An SU(N) antiferromagnet on a graph of seven sites and ten bonds

Each site has one of N colours A, B, …, and Pᵢⱼ swaps two sites. Enclose the lowest eigenvalue E₀ of
  (a) H = 4P₁₂ + P₁₃ + P₂₄ + P₃₅ + P₃₆ + P₄₅ + P₄₆ + P₅₆ + P₅₇ + P₆₇, with N = 3
  (b) H = P₁₂ + 4P₁₃ + 4P₂₄ + 4P₃₅ + P₃₆ + 3P₄₅ + 3P₄₆ + 4P₅₆ + 4P₅₇ + P₆₇, with N = 4
  (c) H = P₁₂ + P₁₃ + P₂₄ + P₃₅ + P₃₆ + P₄₅ + P₄₆ + P₅₆ + P₅₇ + P₆₇, with N = 4
  (d) H = P₁₂ + 4P₁₃ + 4P₂₄ + P₃₅ + P₃₆ + 3P₄₅ + 3P₄₆ + 3P₅₆ + 3P₅₇ + 3P₆₇, with N = 4

Bounds are rounded outwards (lower ones down, upper ones up). Percentages come from the rounded numbers as printed.

(a) Each swap is ±1, so E₀ ≥ −13. A group of sites is classified by Young diagrams of at most N rows, written by their row lengths. The sum of the swaps of a new site with the group equals the content of the new box, its column minus its row (Jucys and Murphy). Too few colours forbid the lowest contents. The swaps of two new sites with a group add up to their two contents minus their own swap, which must be 1 if their boxes share a row and −1 if they share a column. Split H into the left sides of
  (1/2)(P₃₅ + P₄₅ + P₅₇ + P₃₆ + P₄₆ + P₆₇) ≥ −3/2: adding 5 and 6 to {3, 4, 7} gives at least 1 + 2 − 1 from (1, 1, 1), 0 − 2 − 1 from (2, 1), −1 + 0 − 1 from (3)
  (1/2)(P₃₅ + P₄₅ + P₅₆ + P₅₇) ≥ −1: site 5's box has content at least 1 − N = −2
  (1/2)(P₃₆ + P₄₆ + P₅₆ + P₆₇) ≥ −1: site 6's box has content at least −2
  4P₁₂ + P₁₃ + P₂₄ ≥ −6
The shared terms add up: 1/2 + 1/2 = 1 for P₃₅, P₄₅, P₅₇, P₃₆, P₄₆, P₆₇, P₅₆. So E₀ ≥ −19/2 = −9.5.

For an upper bound, take the antisymmetric states of colours ABC on sites 1, 2 and 3; ABC on sites 4, 5 and 6; A on site 7. A swap is −1 within a group, and between groups its mean is the chance that the two colours agree. So ⟨H⟩ = 4·(−1) − 1 + 1/3 + 1/3 + 1/3 − 1 − 1 − 1 + 1/3 + 1/3 = −19/3 ≤ −6.3333.

Hence −9.5 ≤ E₀ ≤ −6.3333, a gap of 30% of the trial energy's depth below the spectrum's mean (at 13/3). Numerically (uncertified) E₀ ≈ −7.9649, so the upper bound has 52% of the slack.

(b) Each swap is ±1, so E₀ ≥ −29. Split H into the left sides of
  3(P₃₅ + P₄₅ + P₅₆ + P₅₇) ≥ −9: site 5's box has content at least −3
  P₃₆ + P₄₆ + P₅₆ + P₆₇ ≥ −3: site 6's box has content at least −3
  P₁₂ + 4P₁₃ + 4P₂₄ + P₃₅ + 2P₄₆ + P₅₇ ≥ −13
Here 1 + 3 = 4 for P₃₅, P₅₇; 2 + 1 = 3 for P₄₆; 3 + 1 = 4 for P₅₆. So E₀ ≥ −25.

For an upper bound, take the antisymmetric states of colours ABC on sites 1, 2 and 3; ABCD on sites 4, 5, 6 and 7. So ⟨H⟩ = −1 + 4·(−1) + 4·(1/4) + 4·(1/4) + 1/4 + 3·(−1) + 3·(−1) + 4·(−1) + 4·(−1) − 1 = −71/4 = −17.75.

Hence −25 ≤ E₀ ≤ −17.75, a gap of 29% of the trial energy's depth below the spectrum's mean (at 29/4).

(c) Each swap is ±1, so E₀ ≥ −10. Split H into the left sides of
  (1/2)(P₃₅ + P₄₅ + P₅₇ + P₃₆ + P₄₆ + P₆₇) ≥ −2: adding 5 and 6 to {3, 4, 7} gives at least 1 − 3 − 1 from (1, 1, 1), −2 − 3 + 1 from (2, 1), −1 + 0 − 1 from (3)
  (1/2)(P₃₅ + P₄₅ + P₅₆ + P₅₇) ≥ −3/2: site 5's box has content at least −3
  (1/2)(P₃₆ + P₄₆ + P₅₆ + P₆₇) ≥ −3/2: site 6's box has content at least −3
  P₁₂ + P₁₃ + P₂₄ ≥ −3
Here 1/2 + 1/2 = 1 for P₃₅, P₄₅, P₅₇, P₃₆, P₄₆, P₆₇, P₅₆. So E₀ ≥ −8.

For an upper bound, take the antisymmetric states of colours ABD on sites 1, 2 and 3; ABCD on sites 4, 5, 6 and 7. So ⟨H⟩ = −1 − 1 + 1/4 + 1/4 + 1/4 − 1 − 1 − 1 − 1 − 1 = −25/4 = −6.25.

Hence −8 ≤ E₀ ≤ −6.25, a gap of 20% of the trial energy's depth below the spectrum's mean (at 5/2).

(d) Each swap is ±1, so E₀ ≥ −26. Split H into the left sides of
  2(P₄₅ + P₄₆ + P₅₇ + P₆₇) ≥ −8: adding 4 and 7 to {5, 6} gives at least −2 − 3 + 1 from (1, 1), −1 + 0 − 1 from (2)
  P₃₅ + P₄₅ + P₅₆ + P₅₇ ≥ −3: site 5's box has content at least −3
  P₃₆ + P₄₆ + P₅₆ + P₆₇ ≥ −3: site 6's box has content at least −3
  P₁₂ + 4P₁₃ + 4P₂₄ + P₅₆ ≥ −10
Here 1 + 1 + 1 = 3 for P₅₆; 2 + 1 = 3 for P₄₅, P₄₆, P₅₇, P₆₇. So E₀ ≥ −24.

For an upper bound, take the antisymmetric states of colours ABC on sites 1, 2 and 3; ABCD on sites 4, 5, 6 and 7. So ⟨H⟩ = −1 + 4·(−1) + 4·(1/4) + 1/4 + 1/4 + 3·(−1) + 3·(−1) + 3·(−1) + 3·(−1) + 3·(−1) = −37/2 = −18.5.

Hence −24 ≤ E₀ ≤ −18.5, a gap of 22% of the trial energy's depth below the spectrum's mean (at 13/2).